Extended Bose–Hubbard model on the ruby lattice at filling 1

Each site of the infinite ruby lattice (the 3.4.6.4 tiling) holds any number of bosons, n = b†b. A site has 2 hexagon bonds and 2 triangle bonds.
H = −Σ_hexagon K_ij − ½ Σ_triangle K_ij + 8 Σ_hexagon n_i n_j + 4 Σ_triangle n_i n_j + Σ u_i, with K_ij = b_i†b_j + h.c. and u = 10n(n − 1).
Bound e, the lowest energy per site at mean density ⟨n⟩ = 1.

Bounds and percentage ranges are rounded outwards (lower ends down, upper ends up). Gaps and other percentages come from the printed numbers.

Anderson's bound writes H as a sum of overlapping cluster Hamiltonians h, each at least its lowest level. A chemical potential handles the density: replacing u by v = u − 19n shifts e by −19. Each h conserves N = Σ n, so small N can be diagonalized (levels at or near the minimum are rounded down, to certified floors). For the tail of large N, h is bounded by a sum of one-site floors, since ±K_ij ≤ n_i + n_j, and n_i n_j ≥ 0.
A hexagon bond has h = −K₁₂ + 8n₁n₂ + (1/3)(v₁ + v₂). On |1, 1⟩, |2, 0⟩ (symmetrized) it is [−14/3, −2; −2, −6]. For N = 0…5 the lowest levels are 0, −7.333, −7.4416, −0.431, 13.474, 34. For whole n the floor is (10/3)n² − (32/3)n ≥ 8n − 26 on each end, so h ≥ 8N − 52, which is at least −4 from N = 6 on.
A triangle bond has 1/2 times the h of a hexagon bond.
So e ≥ 19 − 7.4416 − 3.7208 ≥ 7.837.

Trial states bound e from above. The best Gutzwiller product of one-site states that was found has n = 1. On-site energy 0, neighbours' interaction 12 and hopping 0 give e ≤ 12.000. Products of clusters of 2 sites, holding 1/2 of the hexagon bonds, give 11.838. Those of 3 sites, holding 2/3 of the hexagon bonds, give 11.784. Those of 4 sites, holding 2/3 of the hexagon bonds and 1/6 of the triangle bonds, give 11.772. A pair gas starts from n = 1 everywhere, with energy 12. Exciting a bond to (|2, 0⟩ + |0, 2⟩)/√2 costs Δ = 12 and 16, with matrix element τ = 2 and 1 on hexagon and triangle bonds. Let ψ be the square root of a distribution that excites disjoint bonds with weight y² each, y = 0.15 and 0.058. As ψ ≥ 0 and no off-diagonal element of H is positive, other hops can be dropped, and a bond that is excited with probability w adds at most w(Δ − 2τ/y). The monomer–dimer recursion gives w ≥ 0.02083 and 0.003059. With 1 and 1 bonds per site that adds at most −0.362, so e ≤ 11.638.

In the table, a cluster's bonds first have equal weights within a class, each with its share of its ends. Then each u, n, K_ij and n_i n_j gets its own weight. The chemical potential is optimized for every entry. Sectors up to the listed N (lower for a row's smaller clusters) are certified one by one, on symmetric states, which hold the lowest level by Perron–Frobenius. A star is all the bonds at one site. A star's rim is the bonds among its tips. Gaps from the reweighted bounds to 11.638 are relative to T = 0.661, the size of the retained hopping energy in the pair gas.
clusters | sites | N ≤ | states in the largest sector | e ≥ (equal) | e ≥ (reweighted) | gap | seconds
bonds | 2, 2 | 24 | 13 | 7.837 | 7.837 | 575% | 0.2
triangles + hexagon bonds | 3, 2 | 12 | 19 | 8.791 | 9.022 | 396% | 0.2
4-rings | 4 | 12 | 119 | 9.480 | 9.480 | 326% | 0.08
stars | 5 | 23 | 5096 | 9.765 | 9.804 | 277% | 3
stars with their rims | 5 | 32 | 16473 | 10.887 | 11.283 | 54% | 19

Once averaged over the lattice's symmetries, a state has the same ⟨n⟩, ⟨u⟩ and ⟨K⟩ throughout each class, and reweighting exploits that. The optimum of the equally weighted stars with their rims has these uncertified averages:
part | averages | its best share of the class's u or K
α: 1 site of degree 4 | ⟨n⟩ = 0.10, ⟨u⟩ = 0.08 | 0.62
β: 2 sites of degree 1 | ⟨n⟩ = 1.95, ⟨u⟩ = 19.17 | 0.28
γ: 2 sites of degree 2 | ⟨n⟩ = 1.38, ⟨u⟩ = 8.13 | 0.10
2 hexagon bonds α–β | ⟨K⟩ = 0.63 | 1.00
2 triangle bonds α–γ | ⟨K⟩ = 0.24 | 1.00
1 triangle bond γ–γ | ⟨K⟩ = 2.15 | <0.01
After reweighting, ⟨u⟩ = 3.74 on sites, ⟨K⟩ = 1.04 on hexagon bonds and ⟨K⟩ = 0.77 to 1.74 on triangle bonds. Leaving the weights of n, of u or of the bonds unoptimized gives 11.134, 11.054 or 11.061. With all weights free, also making equivalent sites agree on every P(n) up to n = 4 gives 11.284. At the reweighted optimum (11.283) the 5-site cluster has N = 3, 5, 7 and 8 with weights 0.16, 0.67, 0.15 and 0.01 (other N have weight 0.01). Thus 11.284 ≤ e ≤ 11.638, and the Gutzwiller bound is too high by 54% to 109% of T.

With the hopping scaled by s, using reweighted stars:
s | e ≥ | Gutzwiller e ≤ | its largest |⟨b⟩|
1/4 | 9.988 | 12.000 | 0
1/2 | 9.953 | 12.000 | 0
3/4 | 9.893 | 12.000 | 0
5/4 | 9.683 | 11.978 | 0.37
3/2 | 9.524 | 11.788 | 0.59
2 | 9.010 | 11.066 | 0.76
As e is concave in s, the true hopping energy at s = 1 is at least (9.01 − 11.638)/1 = −2.628.